Temple and Lehmann bounds for a sum of two powers in the g wave

In the continuum in three dimensions, H = −∇² + V(r) (ħ = 1, mass ½), with V(r) = r⁴ + 0.2√r. Bound the lowest level E with ℓ = 4, using N-term polynomials in r times r⁵ e^(−4r) or in r² times r⁵ e^(−1.25r²) as reduced radial functions. Errors are relative to the kinetic energy.

Bounds are rounded outwards (lower ones down, upper ones up), and Temple's parameter ρ is rounded down. Errors and the gap come from the printed numbers; errors marked "under" are worst cases, rounded up.

Temple's bound, E ≥ ⟨H⟩ − σ²/(ρ − ⟨H⟩) with σ² = ⟨H²⟩ − ⟨H⟩², follows from (H − E)(H − ρ) ≥ 0. It needs a ρ above ⟨H⟩ and no higher than the rest of this sector's spectrum. Interval arithmetic shows V ≥ −8.9 + 6.0516r². That harmonic potential, a constant plus b²r² with b = 2.46, adds b(4n + 11) to that constant for n nodes. It therefore has its second level at −8.9 + 2.46·15 ≈ 28.000, so take ρ = 28. For reference, node counting gives 19.5456184 < E < 19.5456185, with a kinetic energy near 12.9. The tables give the N-term Ritz upper bound, that state's variance and Temple bound, and Lehmann's lower bound. Brackets give errors from the middle of the node count's interval.

For u = r⁵ e^(−4r), Hu/u = 40/r − 16 + 0.2√r + r⁴. ⟨1/r⟩ = 4/5 = 0.8, ⟨√r⟩ = 969969√2 √π/2097152 ≈ 1.15936 and ⟨r⁴⟩ = 3003/512 ≈ 5.86523, so ⟨H⟩ ≈ 22.0971. The square is 1600/r² − 1280/r + 16/√r + 256 − 6.4√r + 0.04r + 80r³ − 32r⁴ + 0.4r^(9/2) + r⁸, so ⟨H²⟩ ≈ 1137.778 − 1024.000 + 14.133 + 256.000 − 7.420 + 0.055 + 268.125 − 187.688 + 3.186 + 105.162 ≈ 565.33 and σ² ≈ 77.05. Temple subtracts 77.05/5.903 ≈ 13.05.
With u normalized and ru added, the matrices of 1, H and H² are S ≈ [[1, 1.375], [1.375, 2.0625]], H ≈ [[22.0971, 29.3306], [29.3306, 45.5154]] and G ≈ [[565.331, 718.253], [718.253, 1225.68]]. From the unrounded entries, Ritz's equation is λ² − 60.6923λ + 846.391 ≈ 0. Lehmann's bound, the best Temple bound in the span, is the root below ρ of det(G − ρH − λ(H − ρS)), here λ² − 79.9474λ + 675.253 ≈ 0.
N | Ritz | its σ² | its Temple bound | Lehmann
1 | 22.1 (20%) | 77.0 | 9.0 (82%) | 9.0 (82%)
2 | 21.72 (17%) | 80.5 | 8.9 (83%) | 9.5 (78%)
3 | 20.00 (3.5%) | 31.0 | 16.1 (27%) | 17.6 (15%)
4 | 19.99 (3.4%) | 27.4 | 16.5 (24%) | 18.1 (11%)
6 | 19.615 (0.54%) | 6.25 | 18.86 (5.3%) | 19.21 (2.6%)
8 | 19.561 (0.12%) | 5.63 | 18.89 (5.1%) | 19.38 (1.3%)
At N = 8 (0.1 s), the Ritz state's innermost 1% of probability carries 3% of σ², and its outermost 1% carries 93%.

For u = r⁵ e^(−1.25r²), Hu/u = 27.5 + 0.2√r − 6.25r² + r⁴. ⟨√r⟩ ≈ 1.19701, ⟨r²⟩ = 2.2 and ⟨r⁴⟩ = 5.72, so ⟨H⟩ ≈ 19.7094. The square is 756.25 + 11√r + 0.04r − 343.75r² − 2.5r^(5/2) + 94.0625r⁴ + 0.4r^(9/2) − 12.5r⁶ + r⁸, so ⟨H²⟩ ≈ 756.2500 + 13.1671 + 0.0580 − 756.2500 − 6.8828 + 538.0375 + 2.9734 − 214.5000 + 58.3440 ≈ 391.1972 and σ² ≈ 2.737. Temple subtracts 2.737/8.291 ≈ 0.3301.
Adding r²u gives S ≈ [[1, 2.2], [2.2, 5.72]], H ≈ [[19.7094, 42.4606], [42.4606, 118.681]] and G ≈ [[391.197, 816.077], [816.077, 2548.97]]. From the unrounded entries, Ritz's equation is λ² − 50.67241λ + 609.3418 ≈ 0. Lehmann's is λ² − 53.02122λ + 652.1202 ≈ 0.
N | Ritz | its σ² | its Temple bound | Lehmann
1 | 19.71 (1.3%) | 2.74 | 19.37 (1.4%) | 19.37 (1.4%)
2 | 19.629 (0.65%) | 2.05 | 19.38 (1.3%) | 19.39 (1.2%)
3 | 19.5469 (0.0099%) | 0.0647 | 19.5392 (0.050%) | 19.5395 (0.047%)
4 | 19.5469 (0.0099%) | 0.0652 | 19.5391 (0.051%) | 19.5399 (0.044%)
6 | 19.5456275 (0.000070%) | 0.000651 | 19.545550 (0.00053%) | 19.545554 (0.00050%)
8 | 19.54561856 (under 2×10⁻⁶%) | 0.00001146 | 19.5456172 (9.7×10⁻⁶%) | 19.5456173 (8.9×10⁻⁶%)
At N = 8 (0.1 s), the Ritz state's innermost 1% of probability carries 1% of σ², and its outermost 1% carries 91%. The node count's ρ = 30.7 would take Lehmann's bound to 19.54561763 (6.4×10⁻⁶%).

With ρ = 28, the tables give at best 19.5456173 ≤ E ≤ 19.54561856, a gap of 9.8×10⁻⁶%.